Building the Kantorovich potential of five dipoles on 12 sites of a honeycomb lattice

A finite lattice model has five dipoles, at most one per site. Along two unit vectors at 60°, the sites are A (2,0), B (3,0), C (1,1), D (3,1), E (4,1), F (1,2), G (2,2), H (4,2), J (2,3), K (3,3), L (0,4), M (1,4):

   A B
  C   D E
   F G   H
      J K
   L M

The dipolar pair energy 216/r³ is rounded to w = 216, 42, 27, 12, 8, 5, 5 at squared distances r² = 1, 3, 4, 7, 9, 12, 13. The mean occupations are ρ = A 0.2, B 0.3, C 0.3, D 0.7, E 0.4, F 0.6, G 0.9, H 0.2, J 0.6, K 0.3, L 0.2, M 0.3. A plan is a mixture of configurations (lists of occupied sites) with these means, and V is the least mean repulsion of any plan. No quantum state with these occupations has less.

The pair energies are
    B   C   D   E   F   G   H   J   K  L   M
A 216 216  42  12  42  27   5   8   5  5   5
B      42 216  42  27  42  12  12   8  5   5
C          27   8 216  42   5  12   5 12   8
D             216  42 216  42  42  27  8  12
E                  12  42 216  27  42  5   8
F                     216   8  42  12 42  27
G                          27 216  42 27  42
H                              42 216  5  12
J                                 216 42 216
K                                     12  42
L                                        216

Given any potential u on the sites, call a configuration's repulsion minus its sum of u its net energy. If c is the lowest of the 792 net energies, averaging gives V ≥ c + Σ u_i ρ_i. Start from u = 0. The lowest configuration is BCEKL, so V ≥ c = 42 + 42 + 8 + 5 + 8 + 5 + 12 + 42 + 5 + 12 = 181.

If every lowest configuration has at most k dipoles in a set S, but ρ(S) > k, raising u on S by δ gains δ(ρ(S) − k), until a fuller configuration ties. Each step scans many sets for an S with a large gain. It lists the configurations that are lowest, then one that ties with them soonest and its present net energy.
1. S = CDFGJK has ρ = 3.4 but gets 2 from BCEKL. ADFKL has 3 there, at 237, so δ = 56. Now u = (0, 0, 56, 56, 0, 56, 56, 0, 56, 56, 0, 0), c = 69, V ≥ 259.4.
2. S = DEFG has ρ = 2.6 but gets at most 2 from ADFKL, BCEKL, BCGKL, CDHJL, CEGKL. DEFKL has 3 there, at 418 − 56 − 56 − 56 = 250, so δ = 181. Now u = (0, 0, 56, 237, 181, 237, 237, 0, 56, 56, 0, 0), c = −293, V ≥ 368.
3. S = GJ has ρ = 1.5 but gets at most 1 from ADFKL, CEGKL, DEFKL. CEGJL has 2 there, at 433 − 56 − 181 − 237 − 56 = −97, so δ = 196. Now u = (0, 0, 56, 237, 181, 237, 433, 0, 252, 56, 0, 0), c = −489, V ≥ 466.
4. S = DGJM has ρ = 2.5 but gets at most 2 from CEGJL, CEGKL. CDGJL has 3 there, at 644 − 56 − 237 − 433 − 252 = −334, so δ = 155. Now u = (0, 0, 56, 392, 181, 237, 588, 0, 407, 56, 0, 155), c = −799, V ≥ 543.5.
5. S = BFH has ρ = 1.1 but gets none from CDGJL, CEGJL. CDGHJ has 1 there, at 671 − 56 − 392 − 588 − 407 = −772, so δ = 27. Now u = (0, 27, 56, 392, 181, 264, 588, 27, 407, 56, 0, 155), c = −799, V ≥ 573.2.
6. S = ABCDEFGHKL has ρ = 4.1 but gets 4 from CDGHJ, CDGJL, CEGJL. CDGKL has 5 there, at 418 − 56 − 392 − 588 − 56 = −674, so δ = 125. Now u = (125, 152, 181, 517, 306, 389, 713, 152, 407, 181, 125, 155), c = −1299, V ≥ 585.7.
7. S = BDFJKM has ρ = 2.8 but gets at most 2 from CDGHJ, CDGJL, CDGKL, CEGJL. BEFGJ has 3 there, at 678 − 152 − 306 − 389 − 713 − 407 = −1289, so δ = 10. Now u = (125, 162, 181, 527, 306, 399, 713, 152, 417, 191, 125, 165), c = −1319, V ≥ 593.7.
8. S = ABDEGHJKLM has ρ = 4.1 but gets 4 from BEFGJ, CDGHJ, CDGJL, CDGKL. AEGJL has 5 there, at 411 − 125 − 306 − 713 − 417 − 125 = −1275, so δ = 44. Now u = (169, 206, 181, 571, 350, 399, 757, 196, 461, 235, 169, 209), c = −1495, V ≥ 598.1.
9. S = DE has ρ = 1.1 but gets 1 from AEGJL, BEFGJ, CDGHJ, CDGJL, CDGKL. CDEGJ has 2 there, at 848 − 181 − 571 − 350 − 757 − 461 = −1472, so δ = 23. Now u = (169, 206, 181, 594, 373, 399, 757, 196, 461, 235, 169, 209), c = −1518, V ≥ 600.4.
10. S = ACFM has ρ = 1.4 but gets 1 from AEGJL, BEFGJ, CDEGJ, CDGHJ, CDGJL, CDGKL, DEFJL. DFGKM has 2 there, at 678 − 594 − 399 − 757 − 235 − 209 = −1516, so δ = 2. Now u = (171, 206, 183, 594, 373, 401, 757, 196, 461, 235, 169, 211), c = −1520, V ≥ 601.2.
11. S = ABCDF has ρ = 2.1 but gets at most 2 from AEGJL, BEFGJ, CDEGJ, CDGHJ, CDGJL, CDGKL, DEFJL, DFGKM. ADEFJ has 3 there, at 485 − 171 − 594 − 373 − 401 − 461 = −1515, so δ = 5. Now u = (176, 211, 188, 599, 373, 406, 757, 196, 461, 235, 169, 211), c = −1530, V ≥ 601.7.
12. S = ABCFHLM has ρ = 2.1 but gets at most 2 from ADEFJ, BEFGJ, CDEGJ, CDGHJ, CDGJL, CDGKL, DEFJL, DFGKM. DFGHM has 3 there, at 644 − 599 − 406 − 757 − 196 − 211 = −1525, so δ = 5. Now u = (181, 216, 193, 599, 373, 411, 757, 201, 461, 235, 174, 216), c = −1540, V ≥ 602.2.
13. S = ABCM has ρ = 1.1 but gets at most 1 from ADEFJ, BEFGJ, CDGHJ, CDGJL, CDGKL, DEFJL, DFGHM, DFGKM. CDGKM has 2 there, at 463 − 193 − 599 − 757 − 235 − 216 = −1537, so δ = 3. Now u = (184, 219, 196, 599, 373, 411, 757, 201, 461, 235, 174, 219), c = −1543, V ≥ 602.5.
14. S = AG has ρ = 1.1 but gets 1 from ADEFJ, BEFGJ, CDGHJ, CDGJL, CDGKL, CDGKM, DFGHM, DFGKM. ADGJL has 2 there, at 633 − 184 − 599 − 757 − 461 − 174 = −1542, so δ = 1. Now u = (185, 219, 196, 599, 373, 411, 758, 201, 461, 235, 174, 219), c = −1544, V ≥ 602.6.

The lowest configurations can now be mixed into ρ, and such a plan attains the bound:
probability | configuration | repulsion | sum of u
0.3 | BEFGJ | 42 + 27 + 42 + 12 + 12 + 42 + 27 + 216 + 42 + 216 = 678 | 2222
0.1 | ADEFJ | 42 + 12 + 42 + 8 + 216 + 42 + 42 + 12 + 27 + 42 = 485 | 2029
0.1 | ADGJL | 42 + 27 + 8 + 5 + 216 + 42 + 8 + 216 + 27 + 42 = 633 | 2177
0.1 | CDGHJ | 27 + 42 + 5 + 12 + 216 + 42 + 42 + 27 + 216 + 42 = 671 | 2215
0.1 | CDGKL | 27 + 42 + 5 + 12 + 216 + 27 + 8 + 42 + 27 + 12 = 418 | 1962
0.1 | CDGKM | 27 + 42 + 5 + 8 + 216 + 27 + 12 + 42 + 42 + 42 = 463 | 2007
0.1 | DFGHM | 42 + 216 + 42 + 12 + 216 + 8 + 27 + 27 + 42 + 12 = 644 | 2188
0.1 | DFGKM | 42 + 216 + 27 + 12 + 216 + 12 + 27 + 42 + 42 + 42 = 678 | 2222
Hence V = 0.3·678 + 0.1·485 + 0.1·633 + 0.1·671 + 0.1·418 + 0.1·463 + 0.1·644 + 0.1·678 = 602.6, which is 286.14 below the mean field, Σ_{i<j} w_ij ρ_i ρ_j = 888.74. Relative to that 286.14, the gap was 147% initially, 48% after step 3, 3.1% after step 7, 0.31% after step 11 and 0.035% after step 13.